Zero-point energy of ²⁰⁹Bi¹H⁺ from local energies

The ²Π state of ²⁰⁹Bi¹H⁺, not rotating and with electron spin ignored, is modelled in cm⁻¹ on the whole line by

H = −37.82 d²/dx² + V, V = 22840y² + 1800y³ + 900y⁴, y = 1 − e⁻ˣ < 1.

Here x = 1.5(r − 1.796) for a bond length r in Å, and the reduced mass 1.003 u gives the kinetic coefficient K = 37.82. V was fitted to CCSD(T)/def2-TZVPP energies from 1.43 to 2.55 Å (rms error 10 cm⁻¹ about its unrounded minimum) and made to keep a single well outside that range; the rounded numbers define H.

Enclose the lowest eigenvalue E₀, and test the spectroscopic formulas for ²⁰⁹Bi¹H⁺ against it. All claims are about this model, not about experiment.

Bounds, including any figure marked "at least", are rounded outwards (lower ones down, upper ones up). Slacks and percentages come from the printed numbers.

Expanding, V = 22840(x² − 0.9212x³ + 0.5045x⁴ + …). Perturbation theory then gives levels Y₀₀ + ωₑ(v + ½) − ωₑxₑ(v + ½)², with ωₑ = 2√(37.82·22840) = 1858.82630, ωₑxₑ = 31.55417 and Dunham's constant Y₀₀ = 0.13490.

A Morse curve D(y − η)² has levels (2v + 1)√(KD)(1 − η) − K(v + ½)². With D = 22010 and η = −0.0016, V minus that curve is about −0.05635 − 70.43y + 830y² + 1800y³ + 900y⁴, which is at least −1.44 (lowest at y = 0.038). So

E₀ ≥ √(37.82·22010)·1.0016 − 37.82/4 − 1.44 ≥ 902.9.

For A = d/dx + W(y), H = K A†A + U with U = V − KW² + K(1 − y)dW/dy, so E₀ ≥ min U. A linear W repeats the Morse comparison. A term wy² in W would cancel the 1800y³ at w ≈ 0.969, and keeps U bounded below for |w| < √(900/37.82) = 4.88. Take

W = −0.4607 + 24.57y + 0.963y²,
U ≈ 921.21 − 0.1967y − 30.65y² + 10.29y³ + 864.9y⁴.

U has minima 920.940 at y = −0.136 and 920.936 at y = 0.130, so E₀ ≥ 920.93. That removes 96% of the Morse bound's slack. It is still 0.72 under the best upper bound below, 921.650944. In an uncertified grid solution the discarded K⟨A†A⟩ accounts for 0.0018 cm⁻¹, and the rest is the mean of U above the bound.

From above, take φ = exp(−24.16x − 24.6e⁻ˣ). Integrating by parts, 49.2⟨yⁿ⁺¹⟩ = (0.88 − n)⟨yⁿ⟩ + n⟨yⁿ⁻¹⟩, so ⟨y⟩ = 0.01789, ⟨y²⟩ = 0.02028158, ⟨y³⟩ = 0.0002654 and ⟨y⁴⟩ = 0.0012252. The kinetic energy is 37.82·24.16/2, and

E₀ ≤ ⟨H⟩ ≈ 456.8656 + 463.2313 + 0.4777 + 1.1027, at most 921.678.

The local energy Hφ/φ ≈ 923.05 − 111.6y − 47.15y² + 1800y³ + 900y⁴ has variance σ² = 143.67. Also V ≥ 22100(y + 0.004)² − 9, which puts E₁ above 2659. Temple's inequality, E₀ ≥ ⟨H⟩ − σ²/(E₁ − ⟨H⟩), then lowers ⟨H⟩ by 143.67/(2659 − 921.678) ≈ 0.0827, to E₀ ≥ 921.594.

Now multiply φ by a polynomial F(y). Any positive ψ gives Barta's bound E₀ ≥ min Hψ/ψ, which is the factorization with W = −ψ′/ψ; a linear program chooses F for it. Temple's bound uses the F of lowest energy (Ritz's). Each slack is the distance below 921.650944, relative to the anharmonic shift |E₀ − ωₑ/2| = 7.76.

degree ≤ | Barta | slack | Temple | slack | Ritz (upper) | time
0 | −534.4 | 18800% | 921.594 | 0.73% | 921.678 | 300 ms
2 | 911.4 | 132% | 921.600 | 0.66% | 921.677 | 400 ms
4 | 919.5 | 28% | 921.6498 | 0.015% | 921.65119 | 500 ms
6 | 921.54 | 1.4% | 921.650939 | 6.4×10⁻⁵% | 921.650945 | 700 ms
8 | 921.640 | 0.14% | 921.650943 | 1.3×10⁻⁵% | 921.650944 | 1.3 s

Barta's certificate for degree ≤ 6 is F = 1 + 0.02146y + 0.02103y² − 0.3033y³ − 0.353y⁴ − 0.251y⁵. Its local energy dips to 921.552 at y = −0.301, 921.550 at y = −0.030 and 921.551 at y = 0.201, while φ has an rms width of 0.14 in y. Sturm's theorem shows that neither F nor (H − 921.54)(Fφ)/φ has a root with y ≤ 1.

Barta's bound passes Temple's for φ alone at degree 8. For ²⁰⁹Bi¹H⁺ the best enclosure is 921.650943 ≤ E₀ ≤ 921.650944 cm⁻¹. Hence ωₑ/2 = 929.41 is too high by at least 7.7, ωₑ/2 − ωₑxₑ/4 = 921.525 is too low by at least 0.12 and ωₑ/2 − ωₑxₑ/4 + Y₀₀ = 921.65951 is too high by at least 0.0085.

Gaps and ratios use the printed bounds unless stated. Intermediate decimals and uncertified values are each rounded from full precision. The final lower bound is the table's at degree 8, and the worked certificates are lower rungs.